Effective mass along ∇x from the ground state's density, in a hexagonal lattice with space group P6₃22

In the infinite continuum, H = −∇² + (∇²√ρ)/√ρ has ground state √ρ, where

ρ = 1 − 0.3 C₁ + 0.2 C₂
C₁ = [sin x − sin y − sin(x − y)] sin z
C₂ = [sin(2x − y) − sin(x − 2y) − sin(x + y)] cos z

The coordinates are the phases of the reciprocal basis vectors, in which ∇² = ∂x² + ∂x∂y + ∂y² + 0.5∂z². For small k along ∇x the lowest band is φ|k|². Bound φ = m/m*, which is also a mean-field condensate's superfluid fraction at this density.

Bounds are rounded outwards (lower ones down, upper ones up). Percentages come from the printed numbers.

For periodic u, the state √ρ exp(iκ(x + u)) has energy κ²J, where J = ⟨ρ|∇(x + u)|²⟩ is a mean over the cell. The best u is exact to order κ², so φ = min J. Subdividing the cell proves 0.22 ≤ ρ ≤ 1.78, so φ ≥ 0.22. By Cauchy–Schwarz, any conserved current also gives a lower bound. A uniform one gives φ ≥ 1/⟨1/ρ⟩ ≥ 0.88. At fixed x, ρ averages to 1, so no u(x) improves on φ ≤ 1.

Any u has a residual r = ∇·ρ∇(x + u), and correcting it would lower J by exactly ⟨r (−∇·ρ∇)⁻¹ r⟩. Replacing ρ there by its extremes puts the minimum between J − R/0.22 and J − R/1.78, where R = ⟨r (−∇²)⁻¹ r⟩. These 24 waves are needed, with −∇²f = tf:

wave | t | mean square
f₁ = cos x sin z | 1.5 | 1/4
f₂ = cos y sin z + cos(x − y) sin z | 1.5 | 1/2
f₃ = cos(2x − y) cos z − cos(x + y) cos z | 3.5 | 1/2
f₄ = sin x | 1 | 1/2
f₅ = sin y + sin(x − y) | 1 | 1
f₆ = sin(2x − y) + sin(x + y) | 3 | 1
f₇ = sin x cos 2z | 3 | 1/4
f₈ = sin y sin 2z − sin(x − y) sin 2z | 3 | 1/2
f₉ = sin y cos 2z + sin(x − y) cos 2z | 3 | 1/2
f₁₀ = sin 2x | 4 | 1/2
f₁₁ = sin 2y + sin(2x − 2y) | 4 | 1
f₁₂ = sin(2x − y) cos 2z + sin(x + y) cos 2z | 5 | 1/2
f₁₃ = sin 2x cos 2z | 6 | 1/4
f₁₄ = sin 2y sin 2z − sin(2x − 2y) sin 2z | 6 | 1/2
f₁₅ = sin 2y cos 2z + sin(2x − 2y) cos 2z | 6 | 1/2
f₁₆ = sin 3x | 9 | 1/2
f₁₇ = sin(3x − y) sin 2z − sin(2x + y) sin 2z | 9 | 1/2
f₁₈ = sin(3x − 2y) sin 2z − sin(x + 2y) sin 2z | 9 | 1/2
f₁₉ = sin 3y + sin(3x − 3y) | 9 | 1
f₂₀ = sin(2x − 3y) sin 2z + sin(x − 3y) sin 2z | 9 | 1/2
f₂₁ = sin 3x cos 2z | 11 | 1/4
f₂₂ = sin 3y cos 2z + sin(3x − 3y) cos 2z | 11 | 1/2
f₂₃ = sin(4x − 2y) + sin(2x + 2y) | 12 | 1
f₂₄ = sin(4x − 2y) cos 2z + sin(2x + 2y) cos 2z | 14 | 1/2

∇x·∇C₁ = f₁ − 0.5 f₂ and ∇x·∇C₂ = 1.5 f₃. So u = 0 has r = −0.3 f₁ + 0.15 f₂ + 0.3 f₃ and R = 0.3²×(1/4)/1.5 + 0.15²×(1/2)/1.5 + 0.3²×(1/2)/3.5 ≈ 0.03536, giving 0.839 ≤ φ ≤ 0.981, which gains nothing from below. Next vary u in f₁, f₂ and f₃.

−∇·(C₁∇f₁) = (1/8) f₅ − (3/8) f₆ − (3/8) f₉ + (1/2) f₁₀ + (5/8) f₁₂ − (3/4) f₁₃
−∇·(C₂∇f₁) = −(1/8) f₈ + (1/2) f₁₄ + (7/8) f₁₇
−∇·(C₁∇f₂) = −(1/4) f₄ + (1/8) f₅ + (3/8) f₆ + (3/4) f₇ − (3/8) f₉ − (1/2) f₁₁ − (5/8) f₁₂ + (3/4) f₁₅
−∇·(C₂∇f₂) = (1/8) f₈ − (1/2) f₁₄ + (7/8) f₁₈ − (7/8) f₂₀
−∇·(C₁∇f₃) = (5/8) f₈ − f₁₄ + (11/8) f₁₇ − (11/8) f₁₈
−∇·(C₂∇f₃) = (3/8) f₆ + (5/8) f₁₂ − (9/4) f₁₆ − (9/8) f₁₉ − (11/4) f₂₁ − (11/8) f₂₂ + (3/2) f₂₃ + (7/4) f₂₄

With coefficients c₁, c₂ and c₃, J = 1 + 0.15 c₁ − 0.15 c₂ − 0.3 c₃ + 0.375 c₁² + 0.75 c₂² + 1.75 c₃². Near its minimum, u = −0.2 f₁ + 0.1 f₂ + 0.09 f₃ has J ≈ 0.96468 and
r = −0.015 f₃ − 0.0075 f₄ − 0.00375 f₅ + 0.027 f₆ + 0.0225 f₇ + 0.009375 f₈ + 0.01125 f₉ − 0.03 f₁₀ − 0.015 f₁₁ − 0.0675 f₁₂ + 0.045 f₁₃ + 0.003 f₁₄ + 0.0225 f₁₅ + 0.0405 f₁₆ + 0.072125 f₁₇ − 0.054625 f₁₈ + 0.02025 f₁₉ + 0.0175 f₂₀ + 0.0495 f₂₁ + 0.02475 f₂₂ − 0.027 f₂₃ − 0.0315 f₂₄.
Then R ≈ 0.001935 (its largest parts being 24% from f₁₂, 15% from f₁₇ and 13% from f₆), so 0.9558 ≤ φ ≤ 0.9636. The best u has the symmetry of ∇x·∇ρ, and all such waves up to a cutoff give:

symmetrized waves in u | J ≤ | φ ≥ | φ ≤ | width/(1 − φ) | time
13 with t ≤ 3.5 | 0.9643 | 0.9573 | 0.9635 | 17% | 5 ms
31 with t ≤ 7 | 0.9635 | 0.9596 | 0.9630 | 9.1% | 1 ms
69 with t ≤ 11.5 | 0.96264 | 0.96195 | 0.96255 | 1.6% | 1 ms
154 with t ≤ 20 | 0.962486 | 0.962389 | 0.962475 | 0.23% | 7 ms
344 with t ≤ 33.5 | 0.9624625 | 0.9624574 | 0.9624619 | 0.012% | 16 ms

So 1.0390021 ≤ m*/m ≤ 1.0390071. Second order in ρ − 1 gives 1 − 0.03536, which is provably too high, by about 5.8% of 1 − φ. Along ∇z, φ lies in [0.9714, 0.9715], so that direction is lighter.

Changing the modulation gives:

ρ | second order | certified φ
1 − 0.15 C₁ + 0.1 C₂ | 0.9912 | [0.9910, 0.9911]
1 + 0.2 C₂ | 0.9871 | [0.9868, 0.9869]
1 − 0.3 C₁ | 0.9775 | [0.9761, 0.9762]